Effective mass along ∇z from the ground state's density, in a hexagonal lattice with space group P6₃22

In the infinite continuum, H = −∇² + (∇²√ρ)/√ρ has ground state √ρ, where

ρ = 1 − 0.3 C₁ + 0.3 C₂
C₁ = [sin x − sin y − sin(x − y)] sin z
C₂ = [sin(2x − y) − sin(x − 2y) − sin(x + y)] cos z

The coordinates are the phases of the reciprocal basis vectors, in which ∇² = ∂x² + ∂x∂y + ∂y² + 0.5∂z². For small k along ∇z the lowest band is φ|k|². Bound φ = m/m*, which is also a mean-field condensate's superfluid fraction at this density.

Bounds are rounded outwards (lower ones down, upper ones up). Percentages come from the printed numbers.

For periodic u, the state √ρ exp(iκ(z + u)) has energy κ²J, where J = ⟨ρ|∇(z + u)|²⟩ is a mean over the cell. The best u is exact to order κ², so φ = min J/0.5. Subdividing the cell proves 0.22 ≤ ρ ≤ 1.78, so φ ≥ 0.22. By Cauchy–Schwarz, any conserved current also gives a lower bound. A uniform one gives φ ≥ 1/⟨1/ρ⟩ ≥ 0.83, and straight streamlines (Leggett) the mean of each line's harmonic mean, φ ≥ 0.84. At fixed z, ρ averages to 1, so no u(z) improves on φ ≤ 1.

Any u has a residual r = ∇·ρ∇(z + u), and correcting it would lower J by exactly ⟨r (−∇·ρ∇)⁻¹ r⟩. Replacing ρ there by its extremes puts the minimum between J − R/0.22 and J − R/1.78, where R = ⟨r (−∇²)⁻¹ r⟩. These ten waves are needed, with −∇²f = tf:

wave | t | mean square
f₁ = [sin x − sin y − sin(x − y)] cos z | 1.5 | 3/4
f₂ = [sin(2x − y) − sin(x − 2y) − sin(x + y)] sin z | 3.5 | 3/4
f₃ = sin 2z | 2 | 1/2
f₄ = [cos x + cos y + cos(x − y)] sin 2z | 3 | 3/4
f₅ = [cos(2x − y) + cos(x − 2y) + cos(x + y)] sin 2z | 5 | 3/4
f₆ = [cos 2x + cos 2y + cos(2x − 2y)] sin 2z | 6 | 3/4
f₇ = cos(3x − 2y) − cos(3x − y) − cos(2x − 3y) + cos(2x + y) + cos(x − 3y) − cos(x + 2y) | 7 | 3
f₈ = [cos(3x − 2y) − cos(3x − y) − cos(2x − 3y) + cos(2x + y) + cos(x − 3y) − cos(x + 2y)] cos 2z | 9 | 3/2
f₉ = [cos 3x + cos 3y + cos(3x − 3y)] sin 2z | 11 | 3/4
f₁₀ = [cos(4x − 2y) + cos(2x − 4y) + cos(2x + 2y)] sin 2z | 14 | 3/4

∇z·∇C₁ = 0.5 f₁ and ∇z·∇C₂ = −0.5 f₂. So u = 0 has r = −0.15 f₁ − 0.15 f₂ and R = 0.15²×(3/4)/1.5 + 0.15²×(3/4)/3.5 ≈ 0.01607, giving 0.853 ≤ φ ≤ 0.982. Next vary u in f₁ and f₂.

−∇·(C₁∇f₁) = (3/4) f₃ − (3/4) f₄ + (5/4) f₅ − (3/4) f₆
−∇·(C₂∇f₁) = (5/8) f₇ + (7/8) f₈
−∇·(C₁∇f₂) = (9/8) f₇ − (11/8) f₈
−∇·(C₂∇f₂) = (3/4) f₃ − (5/4) f₅ + (11/4) f₉ − (7/4) f₁₀

With coefficients c₁ and c₂, J = 0.5 + 0.225 c₁ + 0.225 c₂ + 1.125 c₁² + 2.625 c₂². Near its minimum, u = −0.1 f₁ − 0.04 f₂ has J ≈ 0.48395 and
r = −0.01 f₂ − 0.0135 f₃ + 0.0225 f₄ − 0.0525 f₅ + 0.0225 f₆ + 0.00525 f₇ + 0.04275 f₈ + 0.033 f₉ − 0.021 f₁₀.
Then R ≈ 0.00108 (its largest parts being 38% from f₅, 28% from f₈ and 12% from f₄), so 0.9580 ≤ φ ≤ 0.9667. The best u has the symmetry of ∇z·∇ρ, and all such waves up to a cutoff give:

symmetrized waves in u | J/0.5 ≤ | φ ≥ | φ ≤ | width/(1 − φ) | time
4 with t ≤ 3.5 | 0.9676 | 0.9587 | 0.9665 | 22% | 12 ms
9 with t ≤ 7 | 0.9664 | 0.9619 | 0.9659 | 11% | 1 ms
20 with t ≤ 11 | 0.96544 | 0.96447 | 0.96532 | 2.4% | 0.9 ms
45 with t ≤ 19 | 0.96523 | 0.96499 | 0.96520 | 0.60% | 8 ms
103 with t ≤ 31.5 | 0.965166 | 0.965132 | 0.965162 | 0.086% | 2 ms
230 with t ≤ 54 | 0.9651565 | 0.9651539 | 0.9651562 | 0.0066% | 16 ms
516 with t ≤ 93 | 0.96515564 | 0.96515550 | 0.96515563 | 0.00037% | 33 ms

So 1.03610233 ≤ m*/m ≤ 1.03610248. Second order in ρ − 1 gives 1 − 0.01607/0.5, which is provably too high, by about 7.8% of 1 − φ. Along ∇x, φ lies in [0.9440, 0.9441], so that direction is heavier.

Changing the modulation gives:

ρ | second order | certified φ
1 − 0.15 C₁ + 0.15 C₂ | 0.9920 | [0.9918, 0.9919]
1 + 0.3 C₂ | 0.9904 | [0.9899, 0.9900]
1 − 0.3 C₁ | 0.9775 | [0.9762, 0.9763]